Temple's bound with a proved gap for a 12-site piece of the triangular lattice in the Hubbard model

The sites, with one orbital each, lie on a triangular grid:

   1
 2   3   4       5
   6       7   8   9
    10  11
          12

The 15 nearest-neighbour bonds are 1–2–3–4, 7–8–9, 10–11–12, 1–3, 2–6, 3–6, 4–7, 5–8, 5–9, 6–10 and 7–11. The Hamiltonian is H = −t Σ hᵢⱼ + U Σ nᵢ↑nᵢ↓, where hᵢⱼ = Σσ (c†ᵢσ cⱼσ + h.c.) hops along a bond. Here t = 1 and U = 4, so energies are in units of t.

With five electrons and total spin 3/2, this finite lattice model has 5,148 multiplets, with energies E₀ ≤ E₁ ≤ …. We bound E₀ from both sides, using only products of the Hamiltonian with vectors.

Bounds are rounded outwards: lower ones (including Temple's ρ) down, and upper ones (the mean energies) up. Differences and percentages come from the printed numbers.

Temple's inequality says that a state with mean energy m and variance σ² gives E₀ ≥ m − σ²/(ρ − m), provided that m < ρ ≤ E₁. It follows from ⟨(H − E₀)(H − ρ)⟩ ≥ 0. A Ritz value for E₁ is an upper bound, so it can't serve as ρ. But the repulsion is positive, so no level Eⱼ falls as U grows, and at U = 0 all are known. The one-electron levels are −2.8206, −2.2809, −1.6828, −1.0520, −0.4193, 0.1929, 0.5170, 1, 1.1340, 1.4507, 1.6738 and 2.2871. Listing their occupations from the lowest up, the free quartets begin:

level | occupations | energy
E₀ | 2111 | −10.6569
E₁ | 1211 | −10.1172
E₂ | 21101 | −10.0242
E₃ | 1121 | −9.5191
E₄ | 12101 | −9.4845
E₅ | 211001 | −9.4120

The free E₁ gives ρ = −10.118, but at U = 4 the best trial state has m = −9.822061, which is above it. So start from E₃ ≥ −9.520 and raise U in steps, with the start and the steps planned from the numerical low spectrum up to the final U. Eⱼ ≥ x means that at most j levels lie below x, so finding i of them in a window under x leaves at most j − i below the window, there and at all larger U. Residuals verify each value to 10⁻⁴ (0.01 s in all, without the planning).

U | known | eigenvalues found below that | conclusion
1.9 | E₃ ≥ −9.520 | −9.5230, −9.5770 | E₁ ≥ −9.578

So ρ = −9.578 is valid at U = 4, whereas such a chain from E₂ is estimated to end near −10.03. The trial states are Lanczos vectors grown from the free ground quartet, which has Σ⟨nᵢ↑nᵢ↓⟩ = 0.0231 + 0.0629 + 0.1011 + 0.0267 + 2×0.0012 + 0.0593 + 0.0152 + 0.0041 + 0.0164 + 0.0112 + 0.0005 = 0.3229, and so m ≈ −10.6569 + 4×0.3229. The tridiagonal matrix begins with −9.37, −1.04, −3.94, −2.86, −3.58 on its diagonal and 1.87, 2.06, 3.05, 3.12 beside it. Lehmann's bound is Temple's for the vector of the same Krylov space that makes it highest. Widths are shares of the 0.457 that m gains in all.

Lanczos steps | m ≥ E₀ | σ² | ρ − m | Temple | width | Lehmann | width
0 | −9.365 | 3.50 | −0.213 | no bound | – | no bound | –
1 | −9.766 | 0.186 | 0.188 | −10.76 | 218% | −10.72 | 209%
2 | −9.800 | 0.0587 | 0.222 | −10.07 | 59% | −10.00 | 44%
3 | −9.811 | 0.0206 | 0.233 | −9.900 | 19% | −9.872 | 13%
4 | −9.8166 | 0.0126 | 0.2386 | −9.870 | 12% | −9.844 | 6.0%
6 | −9.8205 | 0.00409 | 0.2425 | −9.838 | 3.8% | −9.8273 | 1.5%
8 | −9.82169 | 0.00125 | 0.24369 | −9.8269 | 1.1% | −9.8237 | 0.44%
10 | −9.82197 | 0.000334 | 0.24397 | −9.8234 | 0.31% | −9.82254 | 0.12%
12 | −9.822046 | 0.000072 | 0.244046 | −9.82235 | 0.067% | −9.82219 | 0.032%
15 | −9.822061 | 0.0000053 | 0.244061 | −9.822083 | 0.0048% | −9.822074 | 0.0028%

Taking E₀ ≈ −9.822061, after two steps the upper bound is off by 0.022 and Temple's by 0.25. The inequality allows the admixed states to sit at ρ, 0.244 above E₀, while their typical excitation energy σ²/(m − E₀) is 0.0587/0.022 ≈ 2.7. The numerical E₁ ≈ −9.232 in place of ρ would narrow Temple's last bracket by a factor of 2.42. Temple's last bound is −9.822083, and Lehmann's best gives −9.822074 ≤ E₀ ≤ −9.822061. This quartet is nondegenerate, with the next at least 0.244061 higher.